Which operators carry a lower bound: one Si–N π bond and one Si–N σ bond of the molecule N=[SiH]N with its Si–N3 bond stretched to 3.70 Å

The molecule H₄N₂Si (SMILES N=[SiH]N, with its heavy atoms numbered from the left), with its Si–N3 bond stretched from 1.70 to 3.70 Å. Bond lengths in Å: N1–Si 1.61. We keep 4 electrons in 4 localized RHF/def2-SVP orbitals, and freeze the other 28. Filled in the mean field: 1 = π(N1–Si), 2 = σ(Si–N3). Empty: 3 = σ*(Si–N3), 4 = π*(N1–Si).

Let a_p and b_p remove an up and a down electron from orbital p, and E_pq = a_p†a_q + b_p†b_q. Then H = Σ h_pq E_pq + ½ Σ (pq|rs) (E_pq E_rs − δ_qr E_ps) is defined by these rounded integrals, with h_pq = h_qp and (pq|rs) = (qp|rs) = (rs|pq). Any others are set to zero. That can drop small repulsion integrals. With that and the rounding, this H is only a model of the active space. Energies are in millihartree.
h11 = −1229, h22 = −1002, h33 = −931, h44 = −949, h12 = 2, h13 = 1, h14 = −69, h23 = −54, h24 = −1
(11|11) = 480, (11|22) = 176, (11|33) = 267, (11|44) = 384, (22|22) = 372, (22|33) = 316, (22|44) = 204, (33|33) = 334, (33|44) = 276, (44|44) = 375
(12|12) = 4, (13|13) = 7, (14|14) = 111, (23|23) = 126, (24|24) = 12, (34|34) = 14
(11|13) = 2, (11|14) = 110, (11|23) = 64, (11|34) = 3, (22|13) = −2, (22|14) = −23, (22|23) = −70, (33|13) = −2, (33|14) = −6, (33|23) = 4, (44|14) = 32, (44|23) = 72
(12|13) = 4, (12|24) = −6, (12|34) = −5, (13|14) = 3, (13|24) = −5, (13|34) = −5, (14|23) = −10, (24|34) = 10

E₀ is the lowest energy of this finite-basis H for 4 electrons with total spin 0. ⟨H⟩ is linear in the moments γ_pq = ⟨E_pq⟩ and Γ(pq|rs) = ⟨E_pq E_rs⟩ − δ_qr γ_ps, the spin-free one- and two-electron reduced density matrices (RDMs). As H is real, we can take the state to be real, with γ_pq = γ_qp and Γ(pq|rs) = Γ(rs|pq) = Γ(qp|sr). Minimizing ⟨H⟩ over all values of the moments that meet a chosen set of necessary conditions is a semidefinite program, and gives a lower bound (the variational 2-RDM method, or bootstrap).

Our operators are the excitations E_pq, the triplet excitations M_pq = √6 b_p†a_q, the singlet pairs S_pq = b_q a_p + b_p a_q, the triplet pairs T_pq = √6 a_q a_p, the hole pairs S† and T†, and c_p = √2 a_p and c†. The square roots only clear fractions. Averaging a state over all directions of its spin leaves γ and Γ unchanged, so we always do so, for trial states too. Then γ and Γ determine the averages of our operators' products, through ⟨a_p†a_q⟩ = γ_pq/2, ⟨a_p†b_r†b_s a_q⟩ = [2Γ(pq|rs) + Γ(ps|rq)]/6 and ⟨a_p†a_r†a_s a_q⟩ = [Γ(pq|rs) − Γ(ps|rq)]/6, and the same with a and b exchanged.

The N-representability conditions that we impose are:
- Sum rules, two for the number of electrons and one for the total spin: Σ γ_pp = 4, Σ_r Γ(pq|rr) = 3γ_pq and Σ_r Γ(pr|rq) = 0.
- The square O†O has ⟨O†O⟩ ≥ 0 for every real combination O of the operators in a chosen basis, so that their moment matrix ⟨A†B⟩ is positive semidefinite. It has a block for each type of operator, and the constant 1 counts as type E. Complete blocks give the P (S, T), Q (S†, T†) and G (E, M) conditions.

For a cubic operator O, the three-body terms cancel in the anticommutator {O†, O} = O†O + OO†, which we take as its square. So ⟨{O†, O}⟩ ≥ 0 is one more condition on the same moments (Erdahl). Cubic operators in the basis get blocks of their own, with entries ⟨{A†, B}⟩. The blocks Ec and Ma hold the products E_pq c_r (spin 1/2) and M_pq a_r (spin 3/2), and if complete they give the T2 condition. Sc and Ta hold S_pq c_r (spin 1/2) and T_pq a_r (spin 3/2), and give T1. Not all are independent, as S_pq c_r + S_qr c_p + S_rp c_q = 0.

This H is small enough to diagonalize, so we do that first. To make a trial state, we take the main kets of the exact lowest state, and optimize and round their amplitudes. This trial state, which we don't normalize, gives an upper bound. In its kets, pq creates the singlet pair a_p†b_q† + a_q†b_p†, and pp creates a_p†b_p†.
ψ = 500|11 22⟩ − 137|11 33⟩ − 104|22 44⟩ + 31|33 44⟩ + 28|11 23⟩ − 24|14 22⟩ − 15|12 34⟩ + 11|14 33⟩ − 7|14 23⟩ − 5|11 44⟩ − 5|23 44⟩ − 2|22 34⟩
Its energy is U ≈ −2972.347, and its correlation energy, counted from its first ket, is 58. The orbitals hold 1.91, 1.85, 0.15 and 0.09 electrons. By the gap we mean U minus the lower bound, and by a gain or loss a rise or fall of the lower bound. We also use E₀ to judge our progress and decide when to stop.

With every linear and quadratic operator in the basis the gap is 2.591, and we keep those throughout. We start with all 116 cubic operators as well. The bound is then −2972.418, and the gap is 0.071. The question is which of our operators the bound needs, if we let the gap grow to a limit of about 1.7. Choices are made before rounding, and ties or very near ties are broken arbitrarily. Gains, losses and computed bounds follow from the rounded gaps, so a very small gain or loss shows as zero. Moments, matrix entries, weights and other diagnostics are each rounded from unrounded values, so they can disagree in the last digits, or show as zero when small. Numbers are computed in floating point unless they are called proved. Proved bounds are rounded outwards, and the windows between them come from the printed numbers, as do percentages. By the minimizer we mean the optimal moments, taken near their analytic centre if they aren't unique.

block | operators | gap without it | gap with no other cubic block
Ec | 64 | 0.554 | 0.076
Ma | 24 | 0.071 | 0.554
Sc | 24 | 0.071 | 0.554
Ta | 4 | 0.071 | 2.591

To make the search smaller, we first try removing each whole block, largest first, and do so unless the total loss would be too great. That removes blocks Ec, Sc and Ta, which leaves a gap of 0.554. We then try removing each operator in turn, and drop M11a4, M13a4, M22a3, M32a3, M41a4 and M42a3, which add little. That leaves a gap of 0.556. From here we remove one operator at a time. Removing an operator is like adding an infinite ε to its diagonal entry in the moment matrix. As ε grows, the bound falls at the rate Z, the operator's diagonal entry in the certificate's Gram matrix. But Z shrinks as other operators take over, at first over the range r = −Z/(dZ/dε). So Zr is a rough guide to the loss. It is usually too low, and far too low if the others can't take over fully. One extra solve gives Z and r for every operator, from the interior-point solver's Hessian on the central path at a barrier weight of gap/200. The first time, we try every removal by solving again. After that we try the four with the least Zr, five at random, and those that lost least when last tried. We take the one that loses least, and the tables show it with a random sample of the others that we tried.

With 18 operators left, the gap is 0.556. We try 18 removals, and show 8.
operator | Z | r | Zr | loss
M21a2 | 24 | 0.0016 | 0.038 | 0.073
M21a3 | 3.4 | 0.029 | 0.10 | 0.063
M23a4 | 0.19 | 0.093 | 0.018 | 0.010
M32a4 | 1.5 | 0.013 | 0.020 | 0.015
M33a4 | 22 | 0.0012 | 0.026 | 0.049
M41a3 | 0.28 | 0.025 | 0.007 | 0.003
M42a4 | 13 | 0.0019 | 0.025 | 0.040
M43a4 | 5.6 | 0.0012 | 0.007 | 0.005
We remove M41a3, which takes two electrons from π(N1–Si) and σ*(Si–N3) and puts one into π*(N1–Si).

Next we remove M43a4, which leaves a gap of 0.563.

With 16 operators left, the gap is 0.563. We try 7 removals, and show 6.
operator | Z | r | Zr | loss
M11a3 | 1.1 | 0.0061 | 0.007 | 0.005
M12a3 | 17 | 0.0011 | 0.019 | 0.078
M12a4 | 1.8 | 1.0 | 1.8 | 0.229
M23a4 | 0.18 | 0.12 | 0.022 | 0.020
M31a2 | 0.20 | 0.15 | 0.030 | 0.037
M32a4 | 1.4 | 0.014 | 0.020 | 0.024
We remove M11a3, which takes two electrons from π(N1–Si) and σ*(Si–N3) and puts one into π(N1–Si).

With 15 operators left, the gap is 0.568. We try 8 removals.
operator | Z | r | Zr | loss
M12a3 | 17 | 0.0010 | 0.017 | 0.102
M21a4 | 13 | 0.0019 | 0.025 | 0.026
M22a4 | 44 | 0.0014 | 0.062 | 0.137
M23a4 | 0.17 | 0.12 | 0.020 | 0.025
M31a3 | 34 | 0.0012 | 0.041 | 0.081
M31a4 | 25 | 0.0013 | 0.033 | 0.016
M32a4 | 1.6 | 0.016 | 0.026 | 0.050
M33a4 | 19 | 0.0018 | 0.034 | 0.060
We remove M31a4, which takes two electrons from π(N1–Si) and π*(N1–Si) and puts one into σ*(Si–N3). That makes M22a4 matter more: its loss rises from 0.137 to 0.201.
The new minimizer has Γ(33|44) = 0.07 (0.02 in ψ) and Γ(13|31) = −0.112 (−0.137 in ψ; coefficient 7 in ⟨H⟩, counting every term with this moment). For A = M31a4, B = M21a2, C = M31a3 and D = M31a2,
⟨{A†, A}⟩ = 3γ33 − 2Γ(11|33) + Γ(11|44) − Γ(13|31) − Γ(14|41) − 2Γ(33|44) − Γ(34|43) = 0.0006
⟨{A†, B}⟩ = −Γ(22|34) − 2Γ(23|42) = 0.0009, ⟨{B†, B}⟩ = 3γ22 − Γ(11|22) − 2Γ(12|21) − 3Γ(22|22) = 0.0187
⟨{A†, C}⟩ = Γ(11|34) − Γ(13|41) − 3Γ(33|34) = −0.0008, ⟨{B†, C}⟩ = −Γ(22|33) − 2Γ(23|32) = −0.0164, ⟨{C†, C}⟩ = 3γ33 − Γ(11|33) − 2Γ(13|31) − 3Γ(33|33) = 0.0198
⟨{A†, D}⟩ = Γ(11|24) − Γ(12|41) − Γ(23|34) − 2Γ(24|33) = 0.029, ⟨{B†, D}⟩ = 3γ23 − 2Γ(11|23) − Γ(12|31) − 3Γ(22|23) = −0.311, ⟨{C†, D}⟩ = Γ(11|23) − Γ(12|31) − 3Γ(23|33) = 0.305, ⟨{D†, D}⟩ = 3γ33 + Γ(11|22) − 2Γ(11|33) − Γ(12|21) − Γ(13|31) − 2Γ(22|33) − Γ(23|32) = 5.47
So O = A − 0.8B + 0.6C − 0.1D has ⟨{O†, O}⟩ = −0.0044, against 0.0034 in ψ.

With 14 operators left, the gap is 0.584. We try 9 removals, and show 7.
operator | Z | r | Zr | loss
M11a2 | 50 | 0.0079 | 0.40 | 0.218
M12a4 | 1.8 | 1.1 | 2.0 | 0.257
M21a2 | 17 | 0.0033 | 0.056 | 0.098
M21a4 | 5.6 | 0.0017 | 0.010 | 0.021
M23a4 | 0.14 | 0.14 | 0.020 | 0.023
M31a3 | 25 | 0.0018 | 0.045 | 0.086
M41a2 | 0.031 | 3.9 | 0.12 | 0.103
We remove M21a4, which takes two electrons from π(N1–Si) and π*(N1–Si) and puts one into σ(Si–N3).
The new minimizer has Γ(11|22) = 3.59 (3.54 in ψ). For A = M21a4, B = M21a2 and C = M21a3,
⟨{A†, A}⟩ = 3γ22 − 2Γ(11|22) + Γ(11|44) − Γ(12|21) − Γ(14|41) − 2Γ(22|44) − Γ(24|42) = 0.0005
⟨{A†, B}⟩ = Γ(11|24) − Γ(12|41) − 3Γ(22|24) = 0.0029, ⟨{B†, B}⟩ = 3γ22 − Γ(11|22) − 2Γ(12|21) − 3Γ(22|22) = 0.0191
⟨{A†, C}⟩ = Γ(11|34) − Γ(13|41) − 2Γ(22|34) − Γ(23|42) = 0.001, ⟨{B†, C}⟩ = Γ(11|23) − Γ(12|31) − 3Γ(22|23) = −0.090, ⟨{C†, C}⟩ = 3γ22 − 2Γ(11|22) + Γ(11|33) − Γ(12|21) − Γ(13|31) − 2Γ(22|33) − Γ(23|32) = 0.49
So O = A − 0.7B − 0.14C has ⟨{O†, O}⟩ = −0.0025, against 0.0044 in ψ.

With 13 operators left, the gap is 0.605. We try 8 removals, and show 6.
operator | Z | r | Zr | loss
M12a4 | 1.7 | 1.1 | 1.9 | 0.246
M21a3 | 4.0 | 0.083 | 0.33 | 0.250
M23a4 | 0.14 | 0.13 | 0.018 | 0.027
M31a3 | 21 | 0.0019 | 0.040 | 0.079
M32a4 | 1.0 | 0.021 | 0.021 | 0.042
M33a4 | 18 | 0.0029 | 0.052 | 0.104
We remove M23a4, which takes two electrons from σ*(Si–N3) and π*(N1–Si) and puts one into σ(Si–N3). That makes M31a2 matter more: its loss rises from 0.092 to 0.889.
The new minimizer has Γ(11|22) = 3.59 (3.54 in ψ) and Γ(33|44) = 0.07 (0.02 in ψ). For A = M22a4, B = M33a4, C = M12a3 and D = M23a4,
⟨{A†, A}⟩ = 3γ22 − 3Γ(22|22) − Γ(22|44) − 2Γ(24|42) = 0.0199
⟨{A†, B}⟩ = −Γ(22|33) − 2Γ(23|32) = −0.01626, ⟨{B†, B}⟩ = 3γ33 − 3Γ(33|33) − Γ(33|44) − 2Γ(34|43) = 0.0186
⟨{A†, C}⟩ = −2Γ(12|43) − Γ(13|42) = −0.00198, ⟨{B†, C}⟩ = Γ(12|43) + 2Γ(13|42) = −0.00030, ⟨{C†, C}⟩ = 3γ11 − 2Γ(11|22) − 2Γ(11|33) − Γ(12|21) − Γ(13|31) + Γ(22|33) − Γ(23|32) = 0.0013
⟨{A†, D}⟩ = −3Γ(22|23) + Γ(23|44) − Γ(24|43) = −0.3076, ⟨{B†, D}⟩ = 3γ23 − 3Γ(23|33) − 2Γ(23|44) − Γ(24|43) = 0.3140, ⟨{C†, D}⟩ = 3Γ(12|42) = −0.0012, ⟨{D†, D}⟩ = 3γ22 − 2Γ(22|33) − 2Γ(22|44) − Γ(23|32) − Γ(24|42) + Γ(33|44) − Γ(34|43) = 5.46
So O = A − B + 0.9C + 0.11D has ⟨{O†, O}⟩ = −0.0019, against 0.0011 in ψ.

With 12 operators left, the gap is 0.632. We try 9 removals, and show 7.
operator | Z | r | Zr | loss
M12a3 | 37 | 0.0053 | 0.20 | 0.199
M21a3 | 4.0 | 0.31 | 1.2 | 0.969
M31a2 | 0.29 | 1.4 | 0.41 | 0.889
M31a3 | 22 | 0.0037 | 0.081 | 0.108
M32a4 | 0.87 | 0.078 | 0.068 | 0.113
M41a2 | 0.028 | 3.3 | 0.092 | 0.105
M42a4 | 5.4 | 0.0091 | 0.049 | 0.070
We remove M42a4, which takes two electrons from σ(Si–N3) and π*(N1–Si) and puts one into π*(N1–Si).
The new minimizer has Γ(11|22) = 3.58 (3.54 in ψ) and Γ(24|42) = −0.057 (−0.079 in ψ; coefficient 12 in ⟨H⟩). For A = M11a2, B = M42a4, C = M12a4 and D = M41a2,
⟨{A†, A}⟩ = 3γ11 − 3Γ(11|11) − Γ(11|22) − 2Γ(12|21) = 0.0175
⟨{A†, B}⟩ = Γ(11|44) + 2Γ(14|41) = 0.0129, ⟨{B†, B}⟩ = 3γ44 − Γ(22|44) − 2Γ(24|42) − 3Γ(44|44) = 0.0174
⟨{A†, C}⟩ = 3Γ(11|14) + Γ(12|24) − Γ(14|22) = −0.0923, ⟨{B†, C}⟩ = 3γ14 − Γ(12|24) − 2Γ(14|22) − 3Γ(14|44) = −0.0854, ⟨{C†, C}⟩ = 3γ11 − 2Γ(11|22) − 2Γ(11|44) − Γ(12|21) − Γ(14|41) + Γ(22|44) − Γ(24|42) = 0.504
⟨{A†, D}⟩ = 3γ14 − 3Γ(11|14) − Γ(12|24) − 2Γ(14|22) = 0.256, ⟨{B†, D}⟩ = Γ(12|24) − Γ(14|22) + 3Γ(14|44) = 0.249, ⟨{C†, D}⟩ = 3Γ(14|14) = −1.22, ⟨{D†, D}⟩ = 3γ44 + Γ(11|22) − 2Γ(11|44) − Γ(12|21) − Γ(14|41) − 2Γ(22|44) − Γ(24|42) = 5.45
So O = A + 0.7B + 0.2C − 0.03D has ⟨{O†, O}⟩ = −0.0029, against 0.0029 in ψ.

With 11 operators left, the gap is 0.702. We try 7 removals, and show 6.
operator | Z | r | Zr | loss
M11a2 | 53 | 0.0090 | 0.48 | 0.172
M21a2 | 8.0 | 0.0037 | 0.030 | 0.055
M21a3 | 4.0 | 0.22 | 0.88 | 0.902
M32a4 | 0.87 | 0.058 | 0.050 | 0.088
M33a4 | 12 | 0.0041 | 0.049 | 0.154
M41a2 | 0.0088 | 2.2 | 0.019 | 0.041
We remove M41a2, which takes two electrons from π(N1–Si) and σ(Si–N3) and puts one into π*(N1–Si).
The new minimizer has Γ(11|22) = 3.58 (3.54 in ψ). For A = M11a2, B = M12a4 and C = M41a2,
⟨{A†, A}⟩ = 3γ11 − 3Γ(11|11) − Γ(11|22) − 2Γ(12|21) = 0.0172
⟨{A†, B}⟩ = 3Γ(11|14) + Γ(12|24) − Γ(14|22) = −0.0926, ⟨{B†, B}⟩ = 3γ11 − 2Γ(11|22) − 2Γ(11|44) − Γ(12|21) − Γ(14|41) + Γ(22|44) − Γ(24|42) = 0.504
⟨{A†, C}⟩ = 3γ14 − 3Γ(11|14) − Γ(12|24) − 2Γ(14|22) = 0.273, ⟨{B†, C}⟩ = 3Γ(14|14) = −1.21, ⟨{C†, C}⟩ = 3γ44 + Γ(11|22) − 2Γ(11|44) − Γ(12|21) − Γ(14|41) − 2Γ(22|44) − Γ(24|42) = 5.45
So O = A + 0.14B − 0.02C has ⟨{O†, O}⟩ = −0.00081, against 0.0025 in ψ.

With 10 operators left, the gap is 0.743. We try 6 removals.
operator | Z | r | Zr | loss
M12a3 | 35 | 0.0051 | 0.18 | 0.219
M21a2 | 8.7 | 0.0028 | 0.024 | 0.042
M31a2 | 0.27 | 1.3 | 0.35 | 0.813
M31a3 | 18 | 0.0028 | 0.050 | 0.047
M32a4 | 0.68 | 0.051 | 0.035 | 0.059
M33a4 | 16 | 0.0037 | 0.059 | 0.148
We remove M21a2, which takes two electrons from π(N1–Si) and σ(Si–N3) and puts one into σ(Si–N3). That makes M33a4 matter more: its loss rises from 0.148 to 0.325.
The new minimizer has Γ(11|22) = 3.58 (3.54 in ψ) and Γ(24|42) = −0.059 (−0.079 in ψ; coefficient 12 in ⟨H⟩). For A = M21a2, B = M22a4, C = M21a3 and D = M32a4,
⟨{A†, A}⟩ = 3γ22 − Γ(11|22) − 2Γ(12|21) − 3Γ(22|22) = 0.0184
⟨{A†, B}⟩ = 2Γ(12|24) + Γ(14|22) = −0.0039, ⟨{B†, B}⟩ = 3γ22 − 3Γ(22|22) − Γ(22|44) − 2Γ(24|42) = 0.0209
⟨{A†, C}⟩ = Γ(11|23) − Γ(12|31) − 3Γ(22|23) = −0.0918, ⟨{B†, C}⟩ = Γ(12|34) − Γ(14|32) = 0.0451, ⟨{C†, C}⟩ = 3γ22 − 2Γ(11|22) + Γ(11|33) − Γ(12|21) − Γ(13|31) − 2Γ(22|33) − Γ(23|32) = 0.504
⟨{A†, D}⟩ = Γ(12|34) + 2Γ(14|32) = 0.002, ⟨{B†, D}⟩ = 3γ23 − 3Γ(22|23) − 2Γ(23|44) − Γ(24|43) = −0.082, ⟨{C†, D}⟩ = 0, ⟨{D†, D}⟩ = 3γ33 − 2Γ(22|33) + Γ(22|44) − Γ(23|32) − Γ(24|42) − 2Γ(33|44) − Γ(34|43) = 0.50
So O = A − 0.8B + 0.25C − 0.1D has ⟨{O†, O}⟩ = −0.0029, against 0.0061 in ψ.

With 9 operators left, the gap is 0.785. We try 7 removals.
operator | Z | r | Zr | loss
M12a3 | 33 | 0.010 | 0.33 | 0.306
M12a4 | 1.2 | 0.18 | 0.22 | 0.122
M22a4 | 49 | 0.013 | 0.64 | 0.521
M31a2 | 0.28 | 2.2 | 0.62 | 0.793
M31a3 | 15 | 0.0034 | 0.051 | 0.021
M32a4 | 0.63 | 0.067 | 0.042 | 0.027
M33a4 | 26 | 0.0073 | 0.19 | 0.325
We remove M31a3, which takes two electrons from π(N1–Si) and σ*(Si–N3) and puts one into σ*(Si–N3).
The new minimizer has Γ(13|31) = −0.114 (−0.137 in ψ; coefficient 7 in ⟨H⟩) and Γ(33|44) = 0.07 (0.02 in ψ). For A = M31a3, B = M33a4, C = M32a4 and D = M31a2,
⟨{A†, A}⟩ = 3γ33 − Γ(11|33) − 2Γ(13|31) − 3Γ(33|33) = 0.0201
⟨{A†, B}⟩ = 2Γ(13|34) + Γ(14|33) = 0.0045, ⟨{B†, B}⟩ = 3γ33 − 3Γ(33|33) − Γ(33|44) − 2Γ(34|43) = 0.0196
⟨{A†, C}⟩ = Γ(12|34) − Γ(14|32) = 0.0468, ⟨{B†, C}⟩ = −3Γ(23|33) + Γ(23|44) − Γ(24|43) = 0.0884, ⟨{C†, C}⟩ = 3γ33 − 2Γ(22|33) + Γ(22|44) − Γ(23|32) − Γ(24|42) − 2Γ(33|44) − Γ(34|43) = 0.502
⟨{A†, D}⟩ = Γ(11|23) − Γ(12|31) − 3Γ(23|33) = 0.309, ⟨{B†, D}⟩ = Γ(13|24) − Γ(14|23) = 0.023, ⟨{C†, D}⟩ = Γ(12|24) + Γ(13|34) − Γ(14|22) + 2Γ(14|33) = 0.16, ⟨{D†, D}⟩ = 3γ33 + Γ(11|22) − 2Γ(11|33) − Γ(12|21) − Γ(13|31) − 2Γ(22|33) − Γ(23|32) = 5.45
So O = A + 0.6B − 0.2C − 0.05D has ⟨{O†, O}⟩ = −0.0028, against 0.0025 in ψ.

With 8 operators left, the gap is 0.806. We try 7 removals, and show 6.
operator | Z | r | Zr | loss
M11a2 | 32 | 0.0086 | 0.28 | 0.123
M12a3 | 37 | 0.015 | 0.56 | 0.414
M21a3 | 4.8 | 1.1 | 5.3 | 1.415
M22a4 | 56 | 0.031 | 1.7 | 1.116
M32a4 | 0.085 | 0.13 | 0.011 | 0.013
M33a4 | 25 | 0.012 | 0.30 | 0.548
We remove M32a4, which takes two electrons from σ(Si–N3) and π*(N1–Si) and puts one into σ*(Si–N3).
The new minimizer has Γ(11|22) = 3.58 (3.54 in ψ). For A = M12a3, B = M22a4, C = M11a2 and D = M32a4,
⟨{A†, A}⟩ = 3γ11 − 2Γ(11|22) − 2Γ(11|33) − Γ(12|21) − Γ(13|31) + Γ(22|33) − Γ(23|32) = 0.00129
⟨{A†, B}⟩ = −2Γ(12|43) − Γ(13|42) = −0.00296, ⟨{B†, B}⟩ = 3γ22 − 3Γ(22|22) − Γ(22|44) − 2Γ(24|42) = 0.02066
⟨{A†, C}⟩ = 3Γ(11|13) + Γ(12|23) − Γ(13|22) = −0.0009, ⟨{B†, C}⟩ = Γ(11|24) + 2Γ(12|41) = −0.0006, ⟨{C†, C}⟩ = 3γ11 − 3Γ(11|11) − Γ(11|22) − 2Γ(12|21) = 0.018
⟨{A†, D}⟩ = −3Γ(13|43) = −0.0019, ⟨{B†, D}⟩ = 3γ23 − 3Γ(22|23) − 2Γ(23|44) − Γ(24|43) = −0.0818, ⟨{C†, D}⟩ = Γ(11|34) + 2Γ(13|41) = −0.005, ⟨{D†, D}⟩ = 3γ33 − 2Γ(22|33) + Γ(22|44) − Γ(23|32) − Γ(24|42) − 2Γ(33|44) − Γ(34|43) = 0.497
So O = A + 0.5B + 0.1C + 0.08D has ⟨{O†, O}⟩ = −0.00031, against 0.0017 in ψ.

With 7 operators left, the gap is 0.819. We try 5 removals.
operator | Z | r | Zr | loss
M11a2 | 26 | 0.010 | 0.26 | 0.111
M12a3 | 35 | 0.016 | 0.56 | 0.435
M12a4 | 1.0 | 0.20 | 0.20 | 0.122
M21a3 | 4.9 | 1.3 | 6.4 | 1.480
M33a4 | 29 | 0.018 | 0.52 | 0.717
We remove M11a2, which takes two electrons from π(N1–Si) and σ(Si–N3) and puts one into π(N1–Si).

With 6 operators left, the gap is 0.930. We try 6 removals.
operator | Z | r | Zr | loss
M12a3 | 32 | 0.012 | 0.38 | 0.368
M12a4 | 0.016 | 0.53 | 0.008 | 0.012
M21a3 | 5.2 | 1.4 | 7.3 | 1.596
M22a4 | 47 | 0.028 | 1.3 | 1.217
M31a2 | 0.25 | 3.9 | 1.0 | 1.408
M33a4 | 35 | 0.013 | 0.46 | 0.855
We remove M12a4, which takes two electrons from σ(Si–N3) and π*(N1–Si) and puts one into π(N1–Si).

Next we remove M12a3, which leaves a gap of 1.299.

We stop at four operators, the fewest that we set out to keep. The cheapest further removal, of M33a4, would leave a gap of 2.146. We end with these 4 cubic operators, for which the bound is −2973.646 and the gap is 1.299:
Block Ma: M21a3, M22a4, M31a2, M33a4

Losses don't add. Two operators that can stand in for each other lose more together than the sum, and two that need each other lose less. We try all 6 pairs that share an orbital or a block:
A | B | without A | without B | without both
M21a3 | M22a4 | 1.276 | 1.041 | 1.292
M21a3 | M31a2 | 1.276 | 1.076 | 1.292
M21a3 | M33a4 | 1.276 | 0.847 | 1.292
M22a4 | M31a2 | 1.041 | 1.076 | 1.292
M22a4 | M33a4 | 1.041 | 0.847 | 1.041
M31a2 | M33a4 | 1.076 | 0.847 | 1.292

For comparison, a greedy search upwards from no cubic operators picks these, with the gap after each: E22c2, E23c3, E33c2 and E44c2 → 1.986.

The dual solution is a certificate: it writes ⟨H⟩ as the bound plus nonnegative terms, such as weighted squares. A term's slack is its value in ψ, so the slacks add up to the gap and show where the bound, or ψ, falls short. In a tight certificate, an operator's square can therefore have a large weight only if the operator nearly annihilates ψ. A certificate's split into squares isn't unique, so squares that we quote in different places can come from different splits.

The sum-of-squares certificate for the conditions that we chose, rounded to rational numbers and verified in exact arithmetic, proves E₀ ≥ −2973.647. These are some of its main squares:
weight | operator | slack
127 | E14 − 0.63 E22 − 0.52 E33 + 1.35 + … | 0.40
79 | S22† − 0.58 S23† + 0.24 S33† − 0.03 S14† + … | 0.21
61 | E22 + 0.94 E33 − 0.56 E23 − 1.93 + … | 0.05
55 | S11† + 0.42 S14† + 0.19 S44† + 0.03 S23† + … | 0.06
11 | M23 − 0.86 M14 + 0.34 M33 − 0.32 M32 + … | 0.03
49 | M22a4 + 0.73 M33a4 − 0.32 M21a3 + 0.07 M31a2 | 0.37
To see why S11† and S44† go together, note that S11†|22 44⟩ = S44†|11 22⟩. These kets have amplitudes −104 and 500 in ψ, so they cancel in S11† + 0.21 S44†. Its square averages to 0.0002 in ψ, against 0.17 for S11† alone.
Note that M23|11 33⟩ = −M32|11 22⟩. These kets have amplitudes −137 and 500 in ψ, so they cancel in M23 − 0.27 M32. Its square averages to 0.0062 in ψ, against 0.43 for M23 alone.
Note that M21a3|11 33⟩ = −M31a2|11 22⟩. These kets have amplitudes −137 and 500 in ψ, so they cancel in M21a3 − 0.27 M31a2. Its square averages to 0.20 in ψ, against 0.64 for M21a3 alone.

With the trial state, we have proved −2973.647 ≤ E₀ ≤ −2972.346, a window of 1.301, or 2.2% of ψ's correlation energy. Our earlier diagonalization gave E₀ ≈ −2972.381, so the lower bound is off by 1.266 and the upper by 0.035.